The monomer–dimer gas on a three-dimensional net with coordination 6 and 7

The infinite net has sites A, B and C in each cell (r₁,r₂,r₃). The bonds are A–B, A–B(−1,0,0), A–B(0,0,−1), A–B(−1,0,−1), A–C, A–C(1,0,0), A–C(0,0,−1), B–C(0,1,0), B–C(1,1,0), B–C(0,1,−1) and their translates, where a bare letter means cell 0. Dimers cover bonds, no two sharing a site, with activity z = 2. Bound the pressure p = lim (ln Z)/N per site.

Bounds are rounded outwards (lower ones down, upper ones up), and the gaps between them come from the printed numbers.

By Heilmann–Lieb the matching polynomial's roots are real, with squares x ≤ 4(7 − 1) = 24. So p is the mean of g(x) = ½ ln(1 + 2x), whose derivatives alternate in sign. By Godsil, ⟨xᵏ⟩ counts closed walks of length 2k on the tree of self-avoiding paths.

From A or B, the paths of 1, 2, … steps number 7, 39, 222, 1222, 6740, and the closed walks of 2, 4, … steps 7, 7² + 4×6 + 3×5 = 88, 7³ + 2×7×39 + 4×6² + 3×5² + 222 = 1330, then 22046 and 386350.
From C, the paths of 1, 2, … steps number 6, 36, 204, 1120, 6216, and the closed walks of 2, 4, … steps 6, 6² + 6×6 = 72, 6³ + 2×6×36 + 6×6² + 204 = 1068, then 17548 and 306140.
With 15 rings of 4 bonds per cell, the mean first departs from that on the tree of all non-reversing paths at k = 4: 61760/3 − 8×15/3 = 61640/3.

For k = 0, 1, …, the moments mₖ = ⟨xᵏ⟩ begin 1, 20/3, 248/3, 3728/3, 61640/3, 1078840/3, 19609808/3, 122058960. The means of (24 − x)xᵏ begin 52/3, 232/3, 2224/3, 27832/3, 400520/3, 6282352/3.

A Gauss, Radau or Lobatto rule replaces the spectrum by a few weighted nodes with the same moments up to order K, fixing none, one or both ends of x's range as nodes. The others are the roots of a polynomial that is orthogonal under the weight which vanishes at those ends. The rule integrates a Hermite interpolant of g, whose remainder has one sign, so rules with a node at 0 give lower bounds and the others upper bounds.
K = 1: Lobatto gives (13/18) g(0) + (5/18) g(24), so p ≥ 0.540.
   Gauss gives g(20/3), so p ≤ 1.332.
K = 2: Radau gives (43/93) g(0) + (50/93) g(62/5), so p ≥ 0.873.
   Radau gives (338/381) g(58/13) + (43/381) g(24) ≈ 1.018 + 0.220, so p ≤ 1.238.
K = 3: Lobatto gives (161/417) g(0) + 0.55968 g(278/29) + (34/627) g(24) ≈ 0 + 0.8407 + 0.1055, so p ≥ 0.946.
   Gauss, from the roots of 43x² − 778x + 1632, gives 0.6796 g(2.422) + 0.3204 g(15.67) ≈ 0.600 + 0.557, so p ≤ 1.157.
K = 4: Radau, from the roots of 136x² − 3211x + 14466, gives (717/2411) g(0) + 0.4930 g(6.061) + 0.20961 g(17.549) ≈ 0 + 0.6346 + 0.3759, so p ≥ 1.010.
   Radau, from the roots of 644x² − 9701x + 15738, gives 0.60266 g(1.849) + 0.36938 g(13.21) + 0.027961 g(24) ≈ 0.4662 + 0.6116 + 0.0544, so p ≤ 1.133.
K = 5: Lobatto, from the roots of 23607x² − 484723x + 1814629, gives 0.2633 g(0) + 0.46402 g(4.925) + 0.25761 g(15.61) + 0.015026 g(24) ≈ 0 + 0.553 + 0.447 + 0.029, so p ≥ 1.029.
   Gauss, from the roots of 19359x³ − 564787x² + 4008067x − 4088172, gives 0.4935 g(1.221) + 0.3604 g(9.239) + 0.1461 g(18.71) ≈ 0.305 + 0.535 + 0.267, so p ≤ 1.107.
K = 6: Radau, from the roots of 1022043x³ − 35423583x² + 343964443x − 812139748, gives 0.2184 g(0) + 0.40325 g(3.488) + 0.27123 g(11.70) + 0.10716 g(19.47) ≈ 0 + 0.4187 + 0.4332 + 0.1976, so p ≥ 1.049.
   Radau, from the roots of 8601735x³ − 224403819x² + 1381005911x − 1167745508, gives 0.4488 g(1.003) + 0.3559 g(7.861) + 0.1871 g(17.23) + 0.008198 g(24) ≈ 0.247 + 0.501 + 0.334 + 0.016, so p ≤ 1.098.

Gaps are relative to the last row's midpoint, p ≈ 1.07, and K = 9 is skipped.
K | p ≥ | p ≤ | gap/p
6 | 1.049 | 1.098 | 4.6%
7 | 1.056 | 1.088 | 3.0%
8 | 1.063 | 1.085 | 2.1%
10 | 1.0691 | 1.0786 | 0.89%
These rules and 10 exact moments took 2 s. The Mayer series begins 20/3 − 248/3 + 14912/9 − 123280/3 ≈ −39512, with growing terms. At K = 8, knowing only x ≤ 48 gives p ≤ 1.087, and having no ceiling p ≤ 1.088, which multiply the gap by 1.1 and 1.1.

The covered share of the sites is ρ = ⟨zx/(1 + zx)⟩. Its derivatives in x alternate too, and the rules without the top node are Padé approximants. These are the first few.
ρ ≤ 20z/(3 + 20z) ≤ 0.9303
ρ ≥ 100z/(15 + 186z) ≥ 0.5167
ρ ≤ (860z + 4896z²)/(129 + 2334z + 4896z²) ≤ 0.8738
ρ ≥ (2720z + 30492z²)/(408 + 9633z + 43398z²) ≥ 0.6592
ρ ≤ (387180z + 6494708z² + 12264516z³)/(58077 + 1694361z + 12024201z² + 12264516z³) ≤ 0.8344
K = 10 gives 0.758 ≤ ρ ≤ 0.791. The Bethe approximation, which ignores rings, gives p ≈ 1.0720, and that is not excluded by the bounds.